The second electron miniband of a CdTe/CdMgTe superlattice with four layers in 9.5 nm

At zero in-plane momentum, an electron's envelope u(z) has H = −(d/dz) p (d/dz) + V, with p = (38.1/m) meV nm² for a relative mass m. These model layers repeat without end:

layer | material | d (nm) | V (meV) | m
1 | Cd0.7Mg0.3Te | 2 | 360 | 0.12
2 | CdTe | 3 | 0 | 0.1
3 | Cd0.7Mg0.3Te | 1.5 | 360 | 0.12
4 | CdTe | 3 | 0 | 0.1

Enclose miniband 2 for all Bloch vectors, in meV.

All bounds are rounded outwards (lower ones down, upper ones up). Widths, gaps and percentages come from the printed bounds.

A free (Neumann) cut lets u jump, so it can only lower the levels. A hard (Dirichlet) one forces u = 0, and can only raise them. Neither leaves any dependence on the Bloch vector. Cutting all four interfaces leaves boxes with levels V + p(jπ/d)², from j = 0 if free and j = 1 if hard. Here p ≈ 317.5, 381.0, 317.5, 381.0 and pπ²/d² ≈ 783.4, 417.8, 1393, 417.8. Rounded outwards, the free levels start 0, 0, 360 and the hard ones 418, 418, 1144.

Cutting through the middles of layers 1 and 3 leaves two wells.

between layers | lowest free levels ≥ | lowest hard levels ≤
1 and 3 | 99.5, 386.0 | 175.5, 702.6
3 and 1 | 99.5, 386.0 | 175.5, 702.6

Sorted, these put miniband 2 in [99.5, 175.5] and miniband 3 above 386.0, which proves a gap between them.

Each level is certified by a count. A layer's solution with end values u and w gives ⟨H − E⟩ = a(u² + w²) − 2buw, where q = √(|E − V|/p), a = pq cot qd and b = pq/sin qd (hyperbolic if E < V). Adding these forms gives an exact Schur complement, a cyclic matrix in which neighbouring interfaces couple by −b (the last by +b if u is antiperiodic). So the levels below E number Σ ⌊qd/π⌋, over layers with E > V, plus that matrix's negative pivots (Wittrick–Williams).

By Floquet theory the bottom of miniband 2 is the second antiperiodic level. At E = 136.9, with p and q unrounded in the later columns:

layer | E − V | q | qd | a | b
1 | −223.1 | 0.8383 | 1.677 | 285.441 | 103.160
2 | 136.9 | 0.5994 | 1.798 | −52.872 | 234.423
3 | −223.1 | 0.8383 | 1.257 | 312.988 | 164.704
4 | 136.9 | 0.5994 | 1.798 | −52.872 | 234.423

From the interface before layer 1, the diagonal is 232.569, 232.569, 260.116, 260.116 and the corner entry 234.423. These rounded entries have pivots 233, 187, −34.1, 0.33, of the same signs as the exact ones, so the count is 0 + 1 = 1 and the bottom is above 136.9.

The top of miniband 2 is the second periodic level. At E = 175.5:

layer | E − V | q | qd | a | b
1 | −184.5 | 0.7623 | 1.525 | 266.115 | 110.627
2 | 175.5 | 0.6787 | 2.036 | −129.825 | 289.344
3 | −184.5 | 0.7623 | 1.143 | 296.761 | 171.722
4 | 175.5 | 0.6787 | 2.036 | −129.825 | 289.344

From the interface before layer 1, the diagonal is 136.290, 136.290, 166.936, 166.936 and the corner entry −289.344. These rounded entries have pivots 136, 46.5, −1634, −0.81, of the same signs as the exact ones, so the count is 0 + 2 = 2 and the top is below 175.5.

Bisecting on the same count gives the levels for each choice of cut:

cut at | bottom ≥ | top ≤ | excess over the last row's width | time
every interface | 0 | 418 | 984% | –
every barrier | 99.5 | 175.5 | 97% | 89 ms
middle of layer 1 only | 136.91 | 175.46 | none to these digits | 25 ms on average
middle of layer 2 only | 129 | 387 | 569% | –
middle of layer 3 only | 122.0 | 175.5 | 39% | –
middle of layer 4 only | 129 | 387 | 569% | –
no cut | 136.91 | 175.46 | – | 32 ms

With no cut, the bottom is also at most 136.92 and the top at least 175.45, so the width lies in [38.53, 38.55]. Miniband 1 ends in [122.08, 122.09], so the gap below lies in [14.82, 14.84]. Miniband 3 starts in [386.09, 386.10], so the gap above lies in [210.63, 210.65].